Partition function of an Ising spin glass on a random graph

Spins σ = ±1 on sites a to h have H = −ΣJσσ′ over 14 bonds.
J = 1: ag, be, cd, dh, gh
J = −1: ad, ah
J = 3: cg, ch, dg
J = −3: ab, af, df, eh
Bound ln Z at kT = 3.

Bounds are rounded outwards (lower ones down, upper ones up), and the gaps between them come from the printed numbers.

As a trial state, keep only the tree ab, af, cg, ch, df, dg, eh. Correlations multiply along it, with t₁ = tanh(1/3) = 0.3215 and t₃ = tanh(1) = 0.7616, so the other bonds' J⟨σσ⟩ are: ad via f, −t₃²; ag via fd, t₃³; ah via fdgc, −t₃⁵; be via afdgch, t₃⁷; cd via g, t₃²; dh via gc, t₃³; gh via c, t₃². Gibbs–Bogoliubov adds (t₃² + 2t₃³ − t₃⁵ + t₃⁷)/T to 8 ln 2 + 7 ln cosh(1), so ln Z ≥ 9.033. Retuning the tree's correlations gives 9.224, with cg moving most, to 0.95.

If a random tree contains each bond with probability ρ, then H is the mean of tree models with couplings J/ρ, and convexity bounds ln Z from above. With the three trees
ab, af, ag, ah, ch, dh, eh
ad, be, cd, df, dg, eh, gh
ab, af, cg, ch, df, dg, eh
equally likely, ln Z ≤ 8 ln 2 + (10/3) ln cosh(3/2) + (10/3) ln cosh(1) + (1/3) ln cosh(3) ≤ 10.613. Weighting all spanning trees by Π|J| makes ρ = |J| times the effective resistance: it runs from about 0.24 on ad to about 0.84 on ab. The unrounded values give 10.568.

Any n sites can hold Σρ ≤ n − 1, and within that limit the best ρ evens out |J|/ρ. Taking the densest part each time, and then contracting it, gives the bonds among a, c, d, f, g, h, with Σ|J| = 21 for five tree bonds; then ab, be, eh, with Σ|J| = 7 for two tree bonds. So ln Z ≤ 8 ln 2 + 5 ln cosh(7/5) + 2 ln cosh(7/6) ≤ 10.507, whatever the signs.

Splitting Z by the relative signs of some spins merges them into one, which feels the sum of their fields. Each line bounds one branch's ln Z with its own best ρ, after any constant ΣJσσ′/T among the merged spins.
a = d: field −3b + c − 6f + 4g; −1/3 + 7 ln 2 + ln cosh(2) + 3 ln cosh(4/3) + 2 ln cosh(7/6) ≤ 9.098
a = −d: field −3b − c − 2g − 2h; 1/3 + 7 ln 2 + 3 ln cosh(4/3) + 2 ln cosh(7/6) ≤ 8.440
a = d = c: field −3b − 6f + 7g + 3h; 6 ln 2 + ln cosh(7/3) + ln cosh(2) + ln cosh(4/3) + 2 ln cosh(7/6) ≤ 8.9730
a = d = −c: field −3b − 6f + g − 3h; −2/3 + 6 ln 2 + ln cosh(2) + 3 ln cosh(10/9) + ln cosh(2/3) ≤ 6.5873
a = −d = c: field −3b + g + h; 6 ln 2 + 2 ln cosh(1) + 2 ln cosh(2/3) ≤ 5.4415
a = −d = −c: field −3b − 5g − 5h; 2/3 + 6 ln 2 + 2 ln cosh(11/6) + 2 ln cosh(7/6) ≤ 8.2886
a = d = c = e: field −2b − 6f + 7g; 5 ln 2 + ln cosh(7/3) + ln cosh(2) + ln cosh(2/3) + ln cosh(1/3) ≤ 6.703
a = d = c = −e: field −4b − 6f + 7g + 6h; 5 ln 2 + 2 ln cosh(7/3) + ln cosh(2) + ln cosh(4/3) ≤ 8.798
a = d = −c = e: field −2b − 6f + g − 6h; −2/3 + 5 ln 2 + 2 ln cosh(2) + 2 ln cosh(2/3) ≤ 5.865
a = d = −c = −e: field −4b − 6f + g; −2/3 + 5 ln 2 + ln cosh(2) + ln cosh(4/3) + 2 ln cosh(1/3) ≤ 4.941
a = −d = c = e: field −2b + g − 2h; 5 ln 2 + 3 ln cosh(2/3) ≤ 4.089
a = −d = c = −e: field −4b + g + 4h; 5 ln 2 + 2 ln cosh(4/3) + ln cosh(2/3) ≤ 5.088
a = −d = −c = e: field −2b − 5g − 8h; 2/3 + 5 ln 2 + ln cosh(8/3) + ln cosh(2) + ln cosh(2/3) ≤ 7.644
a = −d = −c = −e: field −4b − 5g − 2h; 2/3 + 5 ln 2 + ln cosh(5/3) + ln cosh(4/3) + ln cosh(1) ≤ 6.283
The table sums Z over these branches and those of further splits, giving each its own retuned tree for the lower bound. The spins are picked greedily for the upper bound, in an untimed search. Gaps are relative to ln Z − 8 ln 2, which by enumeration is 3.728.
spins merged | ln Z ≥ | ln Z ≤ | gap | time
ad | 9.244 | 9.516 | 7.3% | 0.06 s
adc | 9.257 | 9.459 | 5.4% | 0.1 s
adce | 9.272 | 9.285 | 0.35% | 0.1 s
adceg | 9.273 | 9.274 | 0.027% | 0.03 s

Of eight rings of 3 bonds, adf, adg and agh are frustrated; of twelve rings of 4 bonds, abeh, adcg, adhg, afdh, agch and agdh are frustrated. Enumeration gives the levels −24 (×2), −18 (×4), −16 (×4), −14 (×10), … and ln Z = 9.273. Bethe's choice ρ = 1 gives 8.964, which the bounds already show to be too low. At other temperatures, without branching, ln Z is bounded as follows.
T | tree ≥ | exact | reweighted ≤
12 | 5.77 | 5.79 | 5.93
6 | 6.48 | 6.55 | 7.01
3/2 | 16.74 | 16.75 | 19.40
3/4 | 32.69 | 32.69 | 38.03